Moment bounds for two spin-1 ions joined by a ligand at 120°

The cluster has six orbitals and eight electrons, with model parameters in eV:
- ions A and B: orbitals d₁ and d₂ at ε = −6; U = 6, J = 1
- ligand L: orbitals x and y at ε = −8; U = 4, J = 0.8
Each atom has Σ εᵢnᵢ + U Σ nᵢ↑nᵢ↓, plus Kanamori's (U − 5J/2)nᵢnⱼ − 2J Sᵢ·Sⱼ + J(c†ᵢ↑c†ᵢ↓cⱼ↓cⱼ↑ + h.c.) for each pair of its orbitals. The hopping −t Σσ (c†ᵢσ cⱼσ + h.c.) has t = 1.3 for A(d₁)–L(x); t = −1.3 for B(d₁)–L(x); t = 0.75 for A(d₁)–L(y) and B(d₁)–L(y).

E(S) is this finite model's lowest energy with total spin S, measured from −34 eV, the rounded minimum without hopping. Do high-degree operators on single atoms or bilinears between atoms give the better lower bound?

Bounds are rounded outwards (lower ones down, upper ones up). Gaps and percentages come from the printed numbers, and those marked ≤ are rounded up.

Writing n(s) for n electrons with spin s, the interacting atoms have these lowest energies at and near their fillings:
- A and B: 1(1/2) at −6; 2(0) at −7; 2(1) at −9; 3(1/2) at −5
- L: 2(0) at −12.8; 2(1) at −14.4; 3(1/2) at −16; 4(0) at −16

Without hopping, a lowest state has 2(1) on A, 4(0) on L and 2(1) on B, at −9 − 16 − 9. With it, numerical eigenvectors give E(0) ≤ −1.00995, E(1) ≤ −0.99711 and E(2) ≤ −0.97013. For certified lower bounds we minimize ⟨H⟩ over symmetric moments that make ⟨X†Y⟩ positive semidefinite for X and Y in one list for the whole cluster, in a state annihilated by Σnᵢ − 8, by the total Sᶻ − S and S⁺, and by operators that lead to an impossible sector. The list always has 1, c, c† and the bilinears within each atom.

One route adds the bilinears between atoms, which gives the D, Q and G conditions. The other makes each interacting atom's density matrix positive, and adds the spin-½ parts of its cubic operators c†cc and quintic ones c†c†ccc, with adjoints, in which just one orbital, a hopping one, appears an odd number of times. For example, with A's orbitals numbered in order, the commutator of c₁↑ with that atom's energy is −6c₁↑ + 6n₁↓c₁↑ + 3n₂↑c₁↑ + 4n₂↓c₁↑ − S⁻₂c₁↓ + c†₁↓c₂↓c₂↑. Spin dressing adds Sᶻc↑ + S⁻c↓, with an ion's spin and another atom's hopping electron.

constraints | moments for each S | seconds | E(0) ≥ | E(1) ≥ | E(2) ≥ | gap/|E(0)|
atomic density matrices | 87, 173, 173 | 0.5 | −1.511 | −1.393 | −0.9805 | 50%
those + cubic | 207, 413, 413 | 2.4 | −1.0923 | −1.0692 | −0.97014 | 8.2%
those + cubic + quintic | 487, 973, 973 | 18 | −1.0803 | −1.0611 | −0.97014 | 7.0%
DQG | 153, 354, 354 | 1.4 | −1.0137 | −0.99730 | −0.97014 | 0.37%
DQG + atomic density matrices | 163, 371, 371 | 3.2 | −1.0137 | −0.99730 | −0.97014 | 0.37%
both routes | 523, 1091, 1091 | 21 | −1.0116 | −0.99723 | −0.97014 | 0.16%
both + spin dressing | 636, 1343, 1343 | 39 | −1.01059 | −0.99722 | −0.97014 | 0.063%

For the singlet, which hopping takes down to −1.01 eV, the atomic route leaves 19 times the gap that DQG does. The trial states put the triplet 12.84 meV above the singlet, and the table proves at least 12.73 meV. These are some uncertified optimal moments for S = 0, each rounded on its own, where a hop is Σσ (c†c + h.c.).

mean of | first row | with cubic | DQG | last row | trial state, symmetrized
electrons in A(d₁) | 1.000 | 1.044 | 1.099 | 1.099 | 1.098
electrons in A(d₂) | 1.155 | 1.077 | 1.000 | 1.000 | 1.000
electrons in L(x) | 1.711 | 1.815 | 1.840 | 1.842 | 1.843
electrons in L(y) | 1.980 | 1.943 | 1.962 | 1.961 | 1.961
electrons in B(d₁) | 1.000 | 1.044 | 1.099 | 1.099 | 1.098
electrons in B(d₂) | 1.154 | 1.077 | 1.000 | 1.000 | 1.000
spin squared on A | 1.806 | 1.835 | 1.870 | 1.872 | 1.873
spin squared on B | 1.808 | 1.835 | 1.870 | 1.872 | 1.873
hop A(d₁)–L(x) | 0.994 | 0.626 | 0.575 | 0.567 | 0.565
hop A(d₁)–L(y) | 0.108 | 0.311 | 0.240 | 0.247 | 0.248
hop L(x)–B(d₁) | −0.994 | −0.626 | −0.575 | −0.567 | −0.565
hop L(y)–B(d₁) | 0.108 | 0.311 | 0.240 | 0.247 | 0.248
spin product of A and B | −1.691 | −1.745 | −1.800 | −1.802 | −1.802

Scaling every hopping changes the comparison as follows, leaving out S = 2 (within 1 meV throughout).

S | factor | E(S) ≤ | with cubic | gap | DQG | gap
0 | 0.25 | −0.069799 | −0.07031 | 0.73% | −0.069822 | 0.033%
0 | 0.5 | −0.27267 | −0.2801 | 2.7% | −0.27299 | 0.12%
0 | 2 | −3.3516 | −3.833 | 14% | −3.3779 | 0.78%
0 | 4 | −12.1173 | −12.310 | 1.6% | −12.1373 | 0.17%
1 | 0.25 | −0.069719 | −0.07020 | 0.69% | −0.069721 | ≤0.01%
1 | 0.5 | −0.27153 | −0.2783 | 2.5% | −0.27154 | ≤0.01%
1 | 2 | −3.2746 | −3.710 | 13% | −3.2766 | 0.061%
1 | 4 | −10.9313 | −11.271 | 3.1% | −10.9517 | 0.19%